Four charged spinless bosons on a sphere around a monopole

Four charged spinless bosons move on a continuous sphere of radius R = 0.5 bohr, pierced evenly by one flux quantum (all Landau levels, no Zeeman term). In units of R and ħ²/mR², and with kinetic momenta π, H = Σ½πᵢ² + ΣV over six pairs, with V = 0.5/r along the chord r. E is the lowest level with L = 1.

Bounds are rounded outwards (lower ones down, upper ones up). Gaps come from the printed numbers.

Shells l = 1/2, 3/2, 5/2, 7/2, … have energies 0.25, 1.75, 4.25, 7.75, … This symmetry first occurs in the configuration (1/2)³(3/2), and has 1, 1, 1, 1, 2, 3, 1, … multiplets at kinetic energies 2.5, 4, 5, 5.5, 6.5, 8, 9, … So r ≤ 2 gives E ≥ 2.5 + 6 × 0.25 = 4.

In Legendre polynomials 1/r = ΣPₖ and r = 4/3 − (4/5)P₁ − (4/21)P₂ − … By exchange symmetry and angular momentum J, that state and the first of some other symmetries have these numbers of pairs.
pair | J | ⟨1/r⟩ = ⟨P₀⟩ + ⟨P₁⟩ + … | ⟨r⟩ | L = 1 | L = 0 | L = 3 | L = 2
(1/2)², symmetric | 1 | 1 + 1/9 = 10/9 | 56/45 | 3 | 3 | 3 | 6
(1/2)(3/2), symmetric | 1 | 1 − 2/9 + 1/5 = 44/45 | 464/315 | 5/2 | 3 | 0 | 0
(1/2)(3/2), symmetric | 2 | 1 + 2/5 + 1/25 = 36/25 | 176/175 | 1/2 | 0 | 3 | 0
For L = 1, first order is 2.5 + 0.5 × (3.3333 + 2.4444 + 0.7200), so E ≤ 5.749. Bazley's V ≥ Π(ΠV⁻¹Π)⁻¹Π, with Π projecting on this configuration, puts 1/⟨r⟩ for ⟨1/r⟩, giving 2.5 + 0.5 × (2.4107 + 1.6972 + 0.4972) ≈ 4.803, but the untouched levels start at 4, so only that much is proved.

Projecting V + c on all products under a kinetic cut leaves the others above cut − 6c. For example 1/(V + 3.4) ≈ 0.259 − 0.0261P₁ − 0.0210P₂ − 0.0174P₃ − … Against Rayleigh–Ritz there, relative to the Coulomb shift 3.06:
cut | multiplets | c | lower | upper | gap | time
6.5 | 4 | 0.1 | 5.130 | 5.655 | 17% | 20 ms
10 | 12 | 0.7 | 5.327 | 5.589 | 8.6% | 40 ms
14 | 25 | 1.4 | 5.394 | 5.574 | 5.9% | 0.11 s
19 | 56 | 2.2 | 5.431 | 5.563 | 4.3% | 0.32 s
26 | 114 | 3.4 | 5.458 | 5.558 | 3.3% | 1.4 s
At the last cut c = 0 would give 5.379. Altogether 5.458 ≤ E ≤ 5.558. In the trial state's main configurations, the projected (and trial) state has weight 0.968 (0.959) in (1/2)³(3/2), 0.010 (0.012) in (1/2)³(5/2), 0.010 (0.012) in (1/2)(3/2)³, 0.006 (0.007) in (1/2)²(3/2)(5/2) and 0.003 (0.004) in (1/2)(3/2)²(5/2), and its pairs average P₁ ≈ −0.050 (−0.055), P₂ ≈ 0.049 (0.043) and P₃ ≈ −0.014 (−0.016).

The same method encloses those other symmetries' lowest levels.
symmetry | first in | first order | lowest level | against E
L = 0 | (1/2)³(3/2) | 2.5 + 0.5 × (3.3333 + 2.9333) ≈ 5.633 | [5.36, 5.50] | order undecided
L = 3 | (1/2)³(3/2) | 2.5 + 0.5 × (3.3333 + 4.3200) ≈ 6.327 | [5.79, 5.92] | 0.232 to 0.462 above
L = 2 | (1/2)⁴ | 1 + 0.5 × (6.6667) ≈ 4.333 | [3.913, 3.993] | 1.465 to 1.645 below